Moment bounds for a dimer of corner-sharing t₂g ions with four electrons

The cluster has six orbitals and four electrons, with model parameters in eV:
- ions A and B: orbitals xz, yz and xy at ε = 0, with xz raised by 0.3; U = 1.5, J = 0.3
Each atom has Σ εᵢnᵢ + U Σ nᵢ↑nᵢ↓, plus Kanamori's (U − 5J/2)nᵢnⱼ − 2J Sᵢ·Sⱼ + J(c†ᵢ↑c†ᵢ↓cⱼ↓cⱼ↑ + h.c.) for each pair of its orbitals. The hopping −t Σσ (c†ᵢσ cⱼσ + h.c.) has t = 0.7 for A(xz)–B(xz) and A(yz)–B(yz).

E(S) is this finite model's lowest energy with total spin S, measured from 1.2 eV, the rounded minimum without hopping. Do high-degree operators on single atoms or bilinears between atoms give the better lower bound?

Bounds are rounded outwards (lower ones down, upper ones up, after a tiny safety margin that can shift even round values). Gaps and percentages come from the printed numbers, and those marked ≤ are rounded up.

Writing n(s) for n electrons with spin s, the interacting atoms have these lowest energies at and near their fillings:
- A and B: 1(1/2) at 0; 2(0) at 1.2; 2(1) at 0.6; 3(1/2) at 2.876; 3(3/2) at 2.1

Without hopping, a lowest state has 2(1) on A and 2(1) on B, at 0.6 + 0.6. With it, numerical eigenvectors give E(0) ≤ −0.9042, E(1) ≤ −0.8369 and E(2) ≤ −0.8317. For certified lower bounds we minimize ⟨H⟩ over symmetric moments that make ⟨X†Y⟩ positive semidefinite for X and Y in one list for the whole cluster, in a state annihilated by Σnᵢ − 4, by the total Sᶻ − S and S⁺, and by operators that lead to an impossible sector. The list always has 1, c, c† and the bilinears within each atom.

One route adds the bilinears between atoms, which gives the D, Q and G conditions. The other makes each interacting atom's density matrix positive, and adds the spin-½ parts of its cubic operators c†cc and quintic ones c†c†ccc, with adjoints, in which just one orbital, a hopping one, appears an odd number of times. For example, with A's orbitals numbered in order, the commutator of c₁↑ with that atom's energy is 0.3c₁↑ + 1.5n₁↓c₁↑ + 0.6n₂↑c₁↑ + 0.9n₂↓c₁↑ − 0.3S⁻₂c₁↓ + 0.3c†₁↓c₂↓c₂↑ + 0.6n₃↑c₁↑ + 0.9n₃↓c₁↑ − 0.3S⁻₃c₁↓ + 0.3c†₁↓c₃↓c₃↑. Spin dressing adds Sᶻc↑ + S⁻c↓, with an ion's spin and another atom's hopping electron.

constraints | moments for each S | seconds | E(0) ≥ | E(1) ≥ | E(2) ≥ | gap/|E(0)|
atomic density matrices | 70, 138, 138 | 0.3 | −2.201 | −1.686 | −1.101 | 143%
those + cubic | 140, 278, 278 | 0.7 | −1.119 | −1.081 | −0.8331 | 24%
those + cubic + quintic | 824, 1646, 1646 | 72 | −0.9224 | −1.035 | −0.8331 | 2.0%
DQG | 55, 114, 114 | 0.4 | −0.9379 | −0.8621 | −0.8318 | 3.7%
DQG + atomic density matrices | 84, 174, 174 | 0.5 | −0.9379 | −0.8621 | −0.8318 | 3.7%
both routes | 824, 1654, 1654 | 72 | −0.9069 | −0.8477 | −0.8318 | 0.30%
both + spin dressing | 887, 1807, 1807 | 58 | −0.9060 | −0.8467 | −0.8318 | 0.20%

For the singlet, which hopping takes down to −0.904 eV, DQG leaves 1.9 times the gap that the atomic route does. The trial states put the triplet 67.3 meV above the singlet, and the table proves at least 57.5 meV. These are some uncertified optimal moments for S = 0, each rounded on its own, where a hop is Σσ (c†c + h.c.).

mean of | first row | with cubic | DQG | last row | trial state, symmetrized
electrons in A(xz) | 1.000 | 0.681 | 0.948 | 0.988 | 0.991
electrons in A(yz) | 1.000 | 0.833 | 0.980 | 0.995 | 0.996
electrons in A(xy) | 0.000 | 0.486 | 0.072 | 0.018 | 0.013
spin squared on A | 2.000 | 1.724 | 1.243 | 1.234 | 1.235
hop A(xz)–B(xz) | 2.000 | 1.319 | 1.644 | 1.712 | 1.718
hop A(yz)–B(yz) | 2.000 | 1.519 | 1.711 | 1.721 | 1.722
spin product of A and B | −2.000 | −1.724 | −1.243 | −1.234 | −1.235

Scaling every hopping changes the comparison as follows, leaving out rows with a trial energy above −0.005 eV.

S | factor | E(S) ≤ | with cubic | gap | DQG | gap
0 | 0.25 | −0.0513 | −0.0526 | 2.5% | −0.0584 | 14%
0 | 0.5 | −0.1969 | −0.2589 | 31% | −0.2168 | 10%
0 | 2 | −3.4881 | −3.5141 | 0.75% | −3.5002 | 0.35%
0 | 4 | −8.9577 | −8.9607 | 0.033% | −8.9608 | 0.035%
1 | 0.25 | −0.03602 | −0.0398 | 10% | −0.03614 | 0.33%
1 | 0.5 | −0.15449 | −0.277 | 79% | −0.15507 | 0.38%
1 | 2 | −2.7845 | −2.993 | 7.5% | −2.7945 | 0.36%
1 | 4 | −6.8835 | −7.080 | 2.9% | −6.8872 | 0.054%
2 | 0.5 | −0.16157 | −0.1716 | 6.2% | −0.16158 | ≤0.01%
2 | 2 | −2.21602 | −2.21620 | ≤0.01% | −2.21603 | ≤0.01%
2 | 4 | −5.00802 | −5.00806 | ≤0.01% | −5.00804 | ≤0.01%